Quantum Max Cut on a graph with 7 vertices and 11 edges

On 7 qubits, hᵢⱼ = (1 − SWAPᵢⱼ)/2 projects on a singlet. Bound the top eigenvalue λ of Σ hᵢⱼ over the 11 edges 1–2, 1–4, 2–3, 2–4, 3–4, 4–5, 4–6, 4–7, 5–6, 5–7, 6–7.

Bounds are rounded outwards (lower ones down, upper ones up). Percentages come from the printed bounds, and the share of λ that the matching achieves is rounded down.

Any state's score bounds λ from below. A maximum cut, {1,3,6,7} | {2,4,5}, misses 2–4, 4–5, 6–7, and scores 8/2 as a product state. Singlets on the matching 2–3, 4–7, 5–6 leave 1/4 on the other edges, and score 3 + 8/4 = 5.

From above, a star of d edges has Σh ≤ (d+1)/2, so the positive parts of 2⟨h⟩ − 1 form a fractional matching. Its dual, yᵢ + yⱼ ≥ 1 with y = 1 on {2,4} and 1/2 on {5,6,7} (0 elsewhere), gives λ ≤ (11 + 3.5)/2 = 7.25.

Squares of Hermitian operators are nonnegative, and expand by h² = h and {hᵢⱼ, hᵢₖ} = (hᵢⱼ + hᵢₖ − hⱼₖ)/2. Images are under the 12 symmetries generated by (6 7), (5 6) and (1 3).
  (8 − 5(h₁₂ + h₂₃) − 3h₂₄)² = 64 − 35(h₁₂ + h₂₃) − 24h₂₄ − 12.5h₁₃ − 7.5(h₁₄ + h₃₄), weight 5
  (4 − (h₁₄ + h₃₄) − 2(h₄₅ + h₄₆ + h₄₇))² = 16 − 3.5(h₁₄ + h₃₄) − 6(h₄₅ + h₄₆ + h₄₇) − 0.5h₁₃ − (h₁₅ + h₁₆ + h₁₇ + h₃₅ + h₃₆ + h₃₇) − 2(h₅₆ + h₅₇ + h₆₇), weight 39
  (3 − 2(h₁₂ + h₁₄ + h₂₄))² = 9 − 6(h₁₂ + h₁₄ + h₂₄), weight 10, 2 images
  (3 − 2(h₅₆ + h₅₇ + h₆₇))² = 9 − 6(h₅₆ + h₅₇ + h₆₇), weight 26
The weighted sum is ≥ 0, with constant 5×64 + 39×16 + 2×10×9 + 26×9 = 1358. Dropping non-edges, each coefficient of −h should reach 234:
  1–2, 2–3: 5×35 + 10×6 = 235
  1–4, 3–4: 5×7.5 + 39×3.5 + 10×6 = 234
  2–4: 5×24 + 2×10×6 = 240
  4–5, 4–6, 4–7: 39×6 = 234
  5–6, 5–7, 6–7: 39×2 + 26×6 = 234
So λ ≤ 1358/234 < 5.8035.

Diagonalization certifies 5.49999 ≤ λ ≤ 5.50001. Measured from the lower end, the stars are 32% off and these squares 5.5%. At level k of a hierarchy, a semidefinite program finds the best sum of squares of degree-k polynomials in Paulis or swaps:
  Pauli level 1 (8 moments): λ ≤ 6.5001, 18% off
  swap level 1 (28 moments): λ ≤ 5.5302, 0.55% off
  Pauli level 2 (28 moments): λ ≤ 5.50001, <0.001% off
  swap level 2 (44 moments, 0.3 s): λ ≤ 5.50001, <0.001% off

Uncertified ⟨h⟩ at swap level 1 (in brackets, one of several top eigenstates, symmetrized), for one edge of each symmetry class: 0.75 (0.75) on 1–2, 0.58 (0.58) on 1–4, 0.12 (0.08) on 2–4, 0.42 (0.42) on 4–5, 0.50 (0.50) on 5–6.

Total spin 7/2 scores 0. For each lower total spin S, the top eigenvalue, and its bound from swap level 1 with ⟨hS²⟩ = S(S+1)⟨h⟩ imposed:
  S = 5/2, irrep [6,1], dimension 7 − 1 = 6: 3.5; bound 3.501
  S = 3/2, irrep [5,2], dimension 21 − 7 = 14: 4.5; bound 4.652
  S = 1/2, irrep [4,3], dimension 35 − 21 = 14: 5.5; bound 5.501
Only S = 1/2 has a bound reaching λ.

By the printed squares alone, the matching achieves 5/5.8035 ≥ 86.1% of λ.